Rydberg blockade on a 12-site fragment of the face-centred cubic lattice, at detuning Δ = 1.5

Among 12 atoms, the blockaded pairs are the path 5–6–…–10, 1–2, 1–5, 1–6, 1–7, 2–3, 2–6, 2–7, 2–8, 3–4, 3–7, 3–8, 3–9, 4–8, 4–9, 4–10, 5–11, 6–11, 9–12, 10–12. No such pair may be doubly excited. In units of half the Rabi frequency, H = −Σ σˣᵢ − Δk on the allowed configurations, where k counts excited atoms and Δ = 1.5. Bound the lowest energy E₀.

Bounds, including those on Hψ/ψ, ⟨k⟩ and the cliques' levels, are rounded outwards (lower ones down, upper ones up). Widths come from the printed bounds.

Keeping the blockade only inside the cliques {1,2,6,7}, {3,4,8,9}, {5,11}, {10,12} enlarges the space, which can only lower the energy. Each clique is then a superatom whose drive grows as √size, with lowest level −(1.5 + √(2.25 + 4×4))/2 > −2.887 and −(1.5 + √(2.25 + 4×2))/2 > −2.351, so E₀ ≥ −2×2.887 − 2×2.351 = −10.476.

Off-diagonal elements are ≤ 0, so E₀ ≥ min Hψ/ψ for any ψ > 0 (Barta). The N(k) configurations with k excitations leave at most F(k) atoms free to be excited. Take ψ = 0.88ᵏ. Then Hψ/ψ (last column) is lowest for an excited set that leaves the most free:
k | N | such a set | its free atoms | F | −k/0.88 − 1.5k − 0.88F ≥
0 | 1 | {} | {1…12} | 12 | −10.56
1 | 12 | {11} | {1,2,3,4,7,8,9,10,12} | 9 | −10.56
2 | 42 | {1,11} | {3,4,8,9,10,12} | 6 | −10.56
3 | 44 | {1,11,12} | {3,4,8} | 3 | −10.55
4 | 9 | {1,3,10,11} | {} | 0 | −10.55
So this ψ gives E₀ ≥ −10.56. From above, ψ = 1ᵏ weights the rows by N×1ᵏ ≈ 1, 12, 42, 44, 9. The unrounded weights give ⟨k⟩ ≥ 2.444, so E₀ ≤ −(1.5 + 2/1)⟨k⟩ ≤ −8.55.

Now let ψ be any function of k. Barta gives E₀ ≥ −10.55 if every ratio r(k) = ψ(k+1)/ψ(k) has F(k)r(k) ≤ 10.55 − 1.5k − k/r(k−1). Rounding each down:
  r(0) = 10.55/12 → 0.87916
  r(1) = (10.55 − 1.5 − 1/0.87916)/9 → 0.87917
  r(2) = (10.55 − 3 − 2/0.87917)/6 → 0.87918
  r(3) = (10.55 − 4.5 − 3/0.87918)/3 → 0.87924
and finally 10.55 − 6 − 4/0.87924 ≈ 0.00062 ≥ 0. This is a tridiagonal eigenproblem with squared off-diagonals (k+1)F(k) = 12, 18, 18, 12. Rayleigh's upper bound replaces F(k) by its mean (k+1)N(k+1)/N(k), giving 12, 2²×42/12 ≈ 14.0, 3²×44/42 ≈ 9.43, 4²×9/44 ≈ 3.27.

Or each excited atom brings its own factor:
atoms | neighbours | factor | true occupation ≈
11, 12 | 11: {5,6} | 1.08 | 0.63
5, 10 | 5: {1,6,11} | 1.08 | 0.10
1, 4 | 1: {2,5,6,7} | 1.05 | 0.40
2, 3, 7, 8 | 2: {1,3,6,7,8} | 0.77 | 0.13
6, 9 | 6: {1,2,5,7,11} | 0.3 | 0.01
Of the 108 configurations, none is worse than the first of these three:
  {1,3,11,12} excited, none free: −6 − 1/1.05 − 1/0.77 − 2/1.08 ≥ −10.103
  {1,3,10,11} excited, none free: −6 − 1/1.05 − 1/0.77 − 2/1.08 ≥ −10.103
  none excited, all free: −2×1.05 − 4×0.77 − 4×1.08 − 2×0.3 ≥ −10.100
So E₀ ≥ −10.103, against −10.56 with one factor.

Barta's and Rayleigh's bounds, each optimized separately, with parameters counted after symmetry and widths relative to the 3.1694 that driving provably gains below −6:
  ψ(k), from the two tridiagonal eigenvalues (4 parameters): [−10.5499, −8.6544], 60%
  a factor per excited atom (5 parameters): [−10.0997, −9.0825], 32%
  × a function of k (8 parameters): [−9.8018, −9.0956], 22%
  × a factor per free atom (12 parameters): [−9.2761, −9.1581], 3.7%
  × second-neighbour pair factors (13 parameters): [−9.2739, −9.1587], 3.6%
  eigenvector (all 108 configurations): [−9.1695, −9.1694]

Eigenvectors also give E₀ ≥ −8.4887 at Δ = 1.25 and −9.8949 at 1.75. By concavity in Δ, the ground state's ⟨k⟩ lies between 4(9.1694 − 8.4887) = 2.7228 and 4(9.8949 − 9.1694) = 2.902.